The first gap of the optical superlattice 1.5 cos 2x − 4 cos 4x + 5 cos 6x

An atom on the infinite line has H = −d²/dx² + V with V = 1.5 cos 2x − 4 cos 4x + 5 cos 6x, of period π, in recoil units. Bound the gap between bands 1 and 2.

Bounds are rounded outwards (lower ones down, upper ones up). Percentages, and bounds on the gap for this V, come from the printed numbers.

V is even, so by Floquet theory gap n lies between the levels aₙ and bₙ that grow out of cos nx and sin nx. Here they are a₁ and b₁, of antiperiod π. Adding the amplitudes gives V ≥ v = −10.5.

a₁ is the lowest level among cos x, cos 3x, cos 5x, …, where
V cos x = 0.75 cos x − 1.25 cos 3x + 0.5 cos 5x + 2.5 cos 7x
V cos 3x = −1.25 cos x + 2.5 cos 3x + 0.75 cos 5x − 2 cos 7x + 2.5 cos 9x
V cos 5x = 0.5 cos x + 0.75 cos 3x + 0.75 cos 7x − 2 cos 9x + 2.5 cos 11x
Twice the mean of f(H − E)g, for f and g up to cos 5x, is the matrix

  [1.75 − E, −1.25, 0.5]
  [−1.25, 11.5 − E, 0.75]
  [0.5, 0.75, 25 − E]

At E = 1.58 its pivots in Gaussian elimination (exact in sign) are 0.170, 0.729 and −4.93. As one is negative, min–max gives a₁ < 1.58. On the omitted waves H − E ≥ q² + v − E, where q ≥ 7 is the wave number. So the Schur complement is at least the matrix minus Σ uuᵀ/(q² + v − E), with u each wave's column of couplings. For the lower bound take E = 1.44:

omitted | u | denominator
cos 7x | (2.5, −2, 0.75) | 49 − 10.5 − 1.44 = 37.06
cos 9x | (0, 2.5, −2) | 81 − 10.5 − 1.44 = 69.06
cos 11x | (0, 0, 2.5) | 121 − 10.5 − 1.44 = 109.06

The entries that change are
(1, 1): 0.31 − 6.25/37.06 ≈ 0.141355
(1, 2): −1.25 + 5/37.06 ≈ −1.115084
(1, 3): 0.5 − 1.875/37.06 ≈ 0.449406
(2, 2): 10.06 − 4/37.06 − 6.25/69.06 ≈ 9.861566
(2, 3): 0.75 + 1.5/37.06 + 5/69.06 ≈ 0.862876
(3, 3): 23.56 − 0.5625/37.06 − 4/69.06 − 6.25/109.06 ≈ 23.429593

The pivots become 0.141, 1.07 and 3.76. As none is negative, a₁ ≥ 1.44.

b₁ is the lowest level among sin x, sin 3x, sin 5x, …, where
V sin x = −0.75 sin x + 2.75 sin 3x − 4.5 sin 5x + 2.5 sin 7x
V sin 3x = 2.75 sin x − 2.5 sin 3x + 0.75 sin 5x − 2 sin 7x + 2.5 sin 9x
V sin 5x = −4.5 sin x + 0.75 sin 3x + 0.75 sin 7x − 2 sin 9x + 2.5 sin 11x
Up to sin 5x the matrix is

  [0.25 − E, 2.75, −4.5]
  [2.75, 6.5 − E, 0.75]
  [−4.5, 0.75, 25 − E]

At E = −1.54 its pivots are 1.79, 3.82 and −0.166. As one is negative, b₁ < −1.54. For the lower bound take E = −1.81:

omitted | u | denominator
sin 7x | (2.5, −2, 0.75) | 49 − 10.5 + 1.81 = 40.31
sin 9x | (0, 2.5, −2) | 81 − 10.5 + 1.81 = 72.31
sin 11x | (0, 0, 2.5) | 121 − 10.5 + 1.81 = 112.31

The entries that change are
(1, 1): 2.06 − 6.25/40.31 ≈ 1.90495
(1, 2): 2.75 + 5/40.31 ≈ 2.87404
(1, 3): −4.5 − 1.875/40.31 ≈ −4.54651
(2, 2): 8.31 − 4/40.31 − 6.25/72.31 ≈ 8.12434
(2, 3): 0.75 + 1.5/40.31 + 5/72.31 ≈ 0.85636
(3, 3): 26.81 − 0.5625/40.31 − 4/72.31 − 6.25/112.31 ≈ 26.68508

The pivots become 1.90, 3.79 and 0.119. As none is negative, b₁ ≥ −1.81.

So 2.98 ≤ a₁ − b₁ ≤ 3.39. With other numbers of waves in each sector:

waves | b₁ | a₁ | uncertainty/gap | time
1 | [−4.1, 0.3] | [−2.0, 1.8] | 254% | 3 ms
2 | [−2.3, −0.7] | [1.42, 1.60] | 55% | 2 ms
3 | [−1.81, −1.54] | [1.44, 1.58] | 13% | 3 ms
4 | [−1.760, −1.735] | [1.4723, 1.4738] | 0.82% | 2 ms
5 | [−1.7571, −1.7541] | [1.472510, 1.472597] | 0.096% | 2 ms
6 | [−1.75686, −1.75661] | [1.472510, 1.472588] | 0.010% | 2 ms
7 | [−1.756838, −1.756825] | [1.47251549, 1.47251586] | 0.00041% | 2 ms

The gap therefore lies in [3.22934049, 3.22935386].

A band's Wannier function is centred on x = 0 if its two edges have the same parity, and on π/2 otherwise (Kohn, Zak). Certified with up to 24 waves, and rounded outwards:

band | bottom | top | centre
1 | a₀ ≥ −1.88 | b₁ ≤ −1.75 | π/2
2 | a₁ ≥ 1.47 | a₂ ≤ 2.20 | 0
3 | b₂ ≥ 5.50 | b₃ ≤ 7.41 | 0

Changing one amplitude:

amplitude of cos 6x | a₁ − b₁
−5 | [1.02, 1.03]
0 | [2.12, 2.13]
2.5 | [2.68, 2.69]
5 | [3.22, 3.23]
10 | [4.21, 4.22]
15 | [5.00, 5.01]